The lowest band of a two-dimensional electron in a reversing magnetic field

H = −∂²/∂x² + (−i∂/∂y − A(x))² + V(x) acts in the continuum plane. The field B = A′ is −2 for x < 0, 0.5 for 0 < x < 1, −0.5 for 1 < x < 1.5 and 1 for x > 1.5, and A(0) = 0. V is −0.5 for 1 < x < 1.5, and otherwise 0. Enclose E, the bottom of the spectrum.

Bounds are rounded outwards (lower ones down, upper ones up), and the least values of G and the parabolas' minima are rounded down. Gaps come from the printed numbers.

Here A = −2x, ½x, −½x + 1 and x − 1.25 in turn. For ψ = e^(iky)f(x), the potential for f is (A − k)² + V, with lowest level E(k). The commutator of the two velocities gives H ≥ −B + V ≥ −1. Dropping the field altogether gives −0.016.

From above, take f = 21 + 8x − 4x² on −1.5 < x < 3.5, and 0 elsewhere.
x | ∫f² | ∫f′² | ∫Af² | ∫A²f²
−1.5 to 0 | 1359/5 | 312 | 4563/20 | 10287/35
0 to 1 | 8423/15 | 64/3 | 8891/60 | 21191/420
1 to 1.5 | 4564/15 | 8/3 | 9169/80 | 25059/560
1.5 to 3.5 | 7936/15 | 992/3 | 6656/15 | 48752/105
The best k is ⟨A⟩ ≈ 0.5608, with energy 0.4000 + 0.5121 − 0.3145 − 0.0913 (the last from V), so E ≤ 0.507.

At k = 0.5, for any continuous F, expanding ∫(f′ + Ff)² ≥ 0 bounds E(k) by the least of G = F′ − F² + (A − 0.5)² + V.
x | F | G | least
below −0.5 | −0.38 + 1.4x | 1.5056 + 3.064x + 2.04x² | 0.355
−0.5 to −0.25 | −0.44 + 1.28x | 1.3364 + 3.1264x + 2.3616x² | 0.363
−0.25 to 0 | −0.53 + 0.92x | 0.8891 + 2.9752x + 3.1536x² | 0.342
0 to 0.25 | −0.53 + 0.4x | 0.3691 − 0.076x + 0.09x² | 0.355
0.25 to 0.5 | −0.53 + 0.4x | 0.3691 − 0.076x + 0.09x² | 0.353
0.5 to 0.75 | −0.53 + 0.4x | 0.3691 − 0.076x + 0.09x² | 0.353
0.75 to 1 | −0.53 + 0.4x | 0.3691 − 0.076x + 0.09x² | 0.362
1 to 1.25 | −1.01 + 0.88x | −0.3901 + 1.2776x − 0.5244x² | 0.363
1.25 to 1.5 | −1.01 + 0.88x | −0.3901 + 1.2776x − 0.5244x² | 0.346
1.5 to 1.75 | −0.53 + 0.56x | 3.3416 − 2.9064x + 0.6864x² | 0.357
1.75 to 2 | −0.67 + 0.64x | 3.2536 − 2.6424x + 0.5904x² | 0.330
2 to 2.25 | −0.83 + 0.72x | 3.0936 − 2.3048x + 0.4816x² | 0.345
2.25 to 2.5 | −0.83 + 0.72x | 3.0936 − 2.3048x + 0.4816x² | 0.336
above 2.5 | −1.28 + 0.9x | 2.3241 − 1.196x + 0.19x² | 0.441
So E(0.5) ≥ 0.330, against an uncertified estimate of 0.399.

Outside −4 ≤ k ≤ 4.5, |A − k| ≥ 4 for 0 ≤ x ≤ 1.5. Any zero of A − k then has 2.5 magnetic lengths of uniform field on each side. Cut out with Neumann ends, that oscillator starts above 0.98|B|, and the potential is higher everywhere else, so E(k) ≥ 0.98. In between, E(k) − k² is a minimum of functions linear in k, so it's concave and lies above its chords. Fine step potentials bound E(k) at each node:
k | E(k) ≥ | parabola below E back to the last node (rounded) | its minimum
−4 | 19.441 | – | –
0 | 0.621 | k² − 0.7050k + 0.6210 | 0.621 at 0
0.5 | 0.399 | k² − 0.9440k + 0.6210 | 0.398 at 0.47
0.6 | 0.404 | k² − 1.0500k + 0.6740 | 0.398 at 0.53
1 | 0.558 | k² − 1.2150k + 0.7730 | 0.403 at 0.61
1.7 | 0.933 | k² − 2.1643k + 1.7223 | 0.551 at 1.08
2.7 | 0.999 | k² − 4.3340k + 5.4108 | 0.714 at 2.17
3.6 | 0.999 | k² − 6.3000k + 10.7190 | 0.796 at 3.15
4.5 | 0.999 | k² − 8.1000k + 17.1990 | 0.796 at 4.05
The weakest stretch, 0 to 0.5, gives E ≥ 0.398.

Finite elements at k = 0.518 give E ≤ 0.399163. Adding nodes where the bound is weakest, with each E(k) bounded to five places:
nodes | weakest k | lower | gap/max abs(B) | seconds
2 | 1.33 | −9.1 | 4.7 | 1
4 | 1.72 | 0.03 | 0.18 | 2
7 | 0.53 | 0.338 | 0.031 | 3
11 | 0.52 | 0.399075 | 4.4e-5 | 4
12 | 0.52 | 0.399116 | 2.4e-5 | 4
With 12 nodes, the parabolas stay above the unrounded upper bound outside [0.5, 0.53], so any minimizing k lies there.

At k = 0.518, ⟨x⟩ ≈ 1.08, ⟨(A − k)²⟩ ≈ 0.164 and E″ ≈ 1.6, and the regions hold 0.11055, 0.34734, 0.22564 and 0.31647 of the state (uncertified). The band dips at least 0.600 below the bulk Landau level 1.